Bounds on the magnetization curve of the spin-1/2 Heisenberg antiferromagnet on an eight-coordinated tetragonal net, J = (1/3, 1, 1/4)

Spins 1/2 sit on an infinite eight-coordinated tetragonal net. Its 3D cell has four sites (A1 to A4), and A2(−1,0,0) is A2 shifted by (−1,0,0) cells. Each cell's 16 bonds form three symmetry classes:
class 1, J₁ = 1/3: A1–A2, A1–A2(−1,0,0), A3–A4(0,1,−1), A3–A4(1,1,−1) (making chains)
class 2, J₂ = 1: A1–A3, A1–A4(0,0,−1), A2–A3(0,0,1), A2–A4 (making squares)
class 3, J₃ = 1/4: A1–A3(0,−1,0), A1–A3(−1,−1,0), A1–A4, A1–A4(−1,0,0), A2–A3, A2–A3(1,0,0), A2–A4(0,1,0), A2–A4(1,1,0) (making one-dimensional strands)
H = Σ J Sᵢ·Sⱼ − h Σ Sᶻᵢ counts each bond once, with ħ = 1. Bound the ground-state energy per site e at every h ≥ 0, and the field h* at which all spins become polarized.

Decimal bounds and ranges are rounded outwards (lower ends down, upper ends up). Gaps come from the rounded bounds.

Let c₁, c₂, c₃ be the mean of ⟨S·S⟩ over each class, and m that of ⟨Sᶻ⟩. Then e = (1/3)c₁ + c₂ + (1/2)c₃ − hm. A piece with total spin T has Tᶻ ≤ T, so any rising line under its levels, plotted against T, is an operator inequality in Tᶻ. Averaged over the piece's symmetry copies, it holds for these means in any state. S₁, S₂, … are a piece's spins as listed, and a sum of spins shares its letter with its quantum number.

The bond A1–A2 has levels −3/4, 1/4 at T = 0, 1, so c₁ ≥ max[−3/4, 2m − 3/4].
The bond A1–A3 likewise gives c₂ ≥ max[−3/4, 2m − 3/4].
The bond A1–A3(0,−1,0) likewise gives c₃ ≥ max[−3/4, 2m − 3/4].
(a) On the triangle {A1, A2, A3}, T = S₁+S₂+S₃ gives S₁·S₂ + S₁·S₃ + S₂·S₃ = (1/2)T(T+1) − 9/8. Its lowest level for each T is −3/4, 3/4 at T = 1/2, 3/2, and Tᶻ averages to 3m. So
  c₁ + c₂ + c₃ ≥ max[−3/4, (9/2)m − 3/2].
(b) On the square {A1, A2(0,0,−1), A3, A4(0,0,−1)} (opposite corners first), K = S₁+S₂, L = S₃+S₄ and T = K+L give K·L = (1/2)T(T+1) − (1/2)L(L+1) − (1/2)K(K+1). Its lowest level for each T is −2, −1, 1 at T = 0, 1, 2, and Tᶻ averages to 4m. So
  4c₂ ≥ max[−2, 4m − 2, 8m − 3].
(c) On the 5-site piece {A1, A3, A4(0,0,−1), A3(0,−1,0), A3(−1,−1,0)}, K = S₄+S₅, L = S₃+K, M = S₂+L and T = S₁+M give 3S₁·M + S₃·K = (3/2)T(T+1) − (3/2)M(M+1) + (1/2)L(L+1) − (1/2)K(K+1) − 3/2. Its lowest level for each T is −4, −4, 7/2 at T = 1/2, 3/2, 5/2, and Tᶻ averages to 5m. So
  2c₁ + 6c₂ + 6c₃ ≥ max[−4, (75/2)m − 61/4].

Minimizing e under these, with c₁ ≤ 1/4, c₂ ≤ 1/4, c₃ ≤ 1/4 and |m| ≤ 1/2, gives a broken line:
h | optimal c₁, c₂, c₃ | optimal m | e ≥
0 to 1/2 | −1/8, −1/2, −1/8 | 0 | −29/48
1/2 to 13/8 | −1/8, −1/3, −7/24 | 1/6 | −25/48 − (1/6)h
13/8 to 5/2 | 1/28, −13/42, −31/84 | 4/21 | −27/56 − (4/21)h
5/2 to 19/6 | 1/8, −1/4, −1/4 | 1/4 | −1/3 − (1/4)h
above 19/6 | 1/4, 1/4, 1/4 | 1/2 | 11/24 − (1/2)h
As e is concave in h, and its slope is at least −1/2, only the corners need proof, each by a positive combination of the inequalities:
  h = 0: e = (1/4)(c₁ + c₂ + c₃) + (1/2)c₂ + (1/12)(c₁ + 3c₂ + 3c₃) ≥ −3/16 − 1/4 − 1/6 = −29/48
  h = 1/2: e = (1/4)(c₁ + c₂ + c₃) + (1/2)(c₂ − m) + (1/12)(c₁ + 3c₂ + 3c₃) ≥ −3/16 − 1/4 − 1/6 = −29/48
  h = 13/8: e = (1/8)(2c₁ + 2c₂ + 2c₃ − 9m) + (1/2)(c₂ − m) + (1/12)(c₁ + 3c₂ + 3c₃) ≥ −3/8 − 1/4 − 1/6 = −19/24
  h = 5/2: e = (1/6)(c₃ − 2m) + (1/6)(2c₁ + 2c₂ + 2c₃ − 9m) + (2/3)(c₂ − m) ≥ −1/8 − 1/2 − 1/3 = −23/24
  h = 19/6: e = (2/3)(c₂ − 2m) + (1/6)(c₃ − 2m) + (1/6)(2c₁ + 2c₂ + 2c₃ − 9m) ≥ −1/2 − 1/8 − 1/2 = −9/8

Trial states give upper bounds. In the cone state the spins have azimuth 0° at A1, 0° at A2, 180° at A3, 180° at A4 in every cell, and one polar angle θ. So e ≤ −(7/24) sin²θ + (11/24) cos²θ − (1/2)h cos θ, which is least at cos θ = (1/3)h, up to 1.
State 1 has each class-2 square at its lowest level with T = Tᶻ = 0: c₁ = 0, c₂ = −1/2, c₃ = 0 and m = 0, so e ≤ −1/2.
State 2 has each class-2 square at its lowest level with T = Tᶻ = 1, shared equally by its sites: c₁ = 1/16, c₂ = −1/4, c₃ = 1/16 and m = 1/4, so e ≤ −19/96 − (1/4)h.
State 3 has all spins up: c₁ = 1/4, c₂ = 1/4, c₃ = 1/4 and m = 1/2, so e ≤ 11/24 − (1/2)h.

The pieces are added one at a time below. Gaps are relative to 0.500, the size of the trial energy at h = 0. The last column is what the inequalities allow once e is at most the trial energy, before that is rounded.
h | e ≥ from bonds | with (a) | with (b) | with (c) | e ≤ | gap | m over its saturated value
0 | −1.375 | −0.792 | −0.667 | −0.605 | −0.500 (state 1) | 21% | ≤ 0.36
0.5 | −1.375 | −0.792 | −0.667 | −0.605 | −0.500 (state 1) | 21% | ≤ 0.46
1 | −1.375 | −0.792 | −0.709 | −0.688 | −0.500 (state 1) | 38% | ≤ 0.58
1.5 | −1.375 | −0.855 | −0.792 | −0.771 | −0.572 (state 2) | 40% | ≤ 0.67
2 | −1.375 | −0.931 | −0.875 | −0.864 | −0.697 (state 2) | 33% | 0.12 to 0.74
2.5 | −1.375 | −1.014 | −0.959 | −0.959 | −0.822 (state 2) | 27% | 0.21 to 0.91
3 | −1.375 | −1.098 | −1.084 | −1.084 | −1.041 (state 3) | 8.6% | 0.36 to 1.00

Above h = 19/6 the lower bound equals the polarized state's energy, so h* ≤ 19/6. The cone is lower than that state up to h = 3. So 3.000 ≤ h* ≤ 3.167.